Freezing one spin at a time: a lower bound for a 16-site piece of the square lattice in the Hubbard model

The sites, with one orbital each, lie on a square grid:

 1   2
 3   4   5   6   7
     8   9  10  11
    12      13  14
            15  16

The 21 nearest-neighbour bonds are 1–2, 3–4–5–6–7, 8–9–10–11, 13–14, 15–16, 1–3, 2–4, 4–8, 5–9, 6–10, 7–11, 8–12, 10–13, 11–14, 13–15 and 14–16. The Hamiltonian is H = −Σ tᵢⱼhᵢⱼ + U Σ nᵢ↑nᵢ↓, where hᵢⱼ = Σσ (c†ᵢσ cⱼσ + h.c.) hops along a bond. The hopping tᵢⱼ is −0.2 on the diagonals 1–4, 2–3, 2–5, 3–8, 4–9, 5–8, 5–10, 6–9, 6–11, 7–10, 9–12, 9–13, 10–14, 11–13, 13–16 and 14–15, and 1 on the other bonds, with U = 1.

We bound E₀, the lowest energy of this finite lattice model with 14 electrons, from below using only 16×16 matrices.

Bounds are rounded outwards (lower ones down, upper ones up), unless marked “about”. Gaps and percentages come from the printed numbers.

The one-electron levels are −2.488, −2.145, −1.702, −1.395, −1.053, −0.926, −0.567, −0.292, −0.185, 0.109, 0.444, 0.739, 1.463, 1.926, 2.702 and 3.367, so 14 free electrons close a shell below a gap of 0.275. Minimizing the one-body part and the interaction separately gives about −20.55. From above, the best determinant found gives −17.399 and a matrix-product state of bond dimension 200 gives E₀ ≤ −17.657, a correlation energy of 0.258.

Every multiplet has a state with seven electrons of each spin. Write H = H↑ + H↓, where H↑ has the up spins' one-body terms and half of the interaction. The down electrons don't move in H↑ (a Falicov–Kimball model), so its minimum is found by freezing them on seven sites, raising those by 0.5, and filling the lowest seven levels. H↓ has the same minimum. There are 11,440 patterns, and all were bounded in interval arithmetic in 0.8 s. These are the lowest eight and the highest two. A bond is cut if just one of its ends holds a frozen electron.

frozen on | equivalent patterns | nearest-neighbour bonds cut | moving electrons there | energy ≥
{1, 2, 3, 4, 12, 15, 16} | 1 | 5 | 2.11 | −9.1128
{1, 2, 3, 7, 12, 15, 16} | 1 | 7 | 2.07 | −9.1115
{2, 3, 4, 7, 12, 15, 16} | 1 | 9 | 2.05 | −9.1099
{1, 2, 3, 4, 7, 15, 16} | 1 | 6 | 2.11 | −9.1089
{1, 2, 3, 4, 12, 14, 15} | 1 | 8 | 2.12 | −9.1042
{1, 2, 3, 7, 12, 14, 15} | 1 | 10 | 2.07 | −9.1040
{1, 2, 3, 4, 12, 13, 16} | 1 | 8 | 2.13 | −9.1022
{1, 2, 3, 4, 7, 14, 15} | 1 | 9 | 2.12 | −9.0999
{6, 7, 8, 9, 10, 11, 14} | 1 | 7 | 3.07 | −8.6240
{5, 6, 7, 8, 9, 10, 11} | 1 | 5 | 3.05 | −8.6138

With {1, 2, 3, 4, 12, 15, 16} frozen, the filled levels are −2.441, −1.939, −1.427, −1.214, −0.948, −0.725 and −0.420, and the next is 0.024. Before rounding, the filled levels add up to the table's first energy, so E₀ ≥ 2×(−9.1128) = −18.2256. That closes 80% of the distance from −20.55 to the upper bound and leaves 220% of the correlation energy.

Nothing yet makes the frozen and the moving electrons share one density, as the two spins do at Sᶻ = 0 in any multiplet. Adding Σ wᵢ(nᵢ↑ − nᵢ↓) to H↑ and subtracting it from H↓ leaves H unchanged, and keeps the halves mirror images. A moving electron now pays wᵢ and a frozen one −wᵢ. The table gives densities per spin and site for the pattern above, each rounded on its own, and tuned values of w, with w₁ = 0.

site | frozen | moving | trial state | w
1 | 1 | 0.34 | 0.38 | 0
2 | 1 | 0.26 | 0.31 | −0.04
3 | 1 | 0.26 | 0.30 | −0.04
4 | 1 | 0.36 | 0.41 | 0.02
5 | 0 | 0.58 | 0.49 | 0.05
6 | 0 | 0.53 | 0.50 | 0.04
7 | 0 | 0.48 | 0.46 | 0.02
8 | 0 | 0.60 | 0.50 | 0.06
9 | 0 | 0.56 | 0.51 | 0.06
10 | 0 | 0.58 | 0.51 | 0.07
11 | 0 | 0.54 | 0.49 | 0.04
12 | 1 | 0.31 | 0.42 | 0
13 | 0 | 0.51 | 0.44 | 0.01
14 | 0 | 0.50 | 0.46 | 0.01
15 | 1 | 0.29 | 0.43 | 0
16 | 1 | 0.29 | 0.40 | 0

lowest patterns now | bonds cut | filled levels' sum ≥ | Σw over the pattern | energy ≥
{4, 6, 9, 11, 12, 13, 16} | 19 | −8.7619 | 0.17 | −8.9319
{1, 2, 4, 5, 7, 8, 10} | 12 | −8.7515 | 0.18 | −8.9315
{1, 2, 4, 5, 7, 10, 14} | 14 | −8.8012 | 0.13 | −8.9312
{1, 2, 4, 5, 8, 10, 14} | 13 | −8.7611 | 0.17 | −8.9311
{3, 6, 9, 11, 12, 13, 16} | 17 | −8.8209 | 0.11 | −8.9309
{1, 2, 5, 7, 8, 10, 14} | 17 | −8.7608 | 0.17 | −8.9308

So E₀ ≥ 2×(−8.9319) = −17.8638, and the gap shrinks by 64%, to 80% of the correlation energy. For other U and electron numbers N the same steps give:

U | N | a lowest pattern at w = 0 | bonds cut | E₀ ≥ | with tuned w | E₀ ≤ (determinant)
−4 | 14 | {1, 4, 6, 9, 11, 13, 16} | 20 | −39.573 | −39.362 | −36.506
0.5 | 14 | {1, 2, 3, 4, 12, 15, 16} | 5 | −19.333 | −19.104 | −18.969
2 | 14 | {2, 3, 6, 7, 12, 14, 15} | 13 | −16.517 | −15.959 | −14.416
4 | 14 | {2, 3, 6, 7, 12, 15, 16} | 10 | −14.250 | −13.523 | −10.341
8 | 14 | {2, 3, 6, 7, 12, 15, 16} | 10 | −12.266 | −11.281 | −7.404
16 | 14 | {1, 2, 3, 7, 12, 15, 16} | 7 | −11.049 | −10.136 | −6.235
1 | 8 | {11, 12, 15, 16} | 6 | −14.873 | −14.641 | −14.407
1 | 10 | {1, 2, 3, 12, 16} | 5 | −16.605 | −16.322 | −15.927
1 | 12 | {2, 3, 7, 9, 12, 16} | 12 | −17.867 | −17.431 | −17.077
1 | 16 | {2, 3, 5, 7, 8, 10, 14, 15} | 21 | −17.992 | −17.886 | −17.188
1 | 18 | {1, 5, 7, 8, 10, 11, 12, 14, 15} | 15 | −17.131 | −16.844 | −16.364
1 | 20 | {1, 5, 6, 7, 8, 9, 10, 11, 13, 16} | 10 | −15.609 | −15.284 | −14.973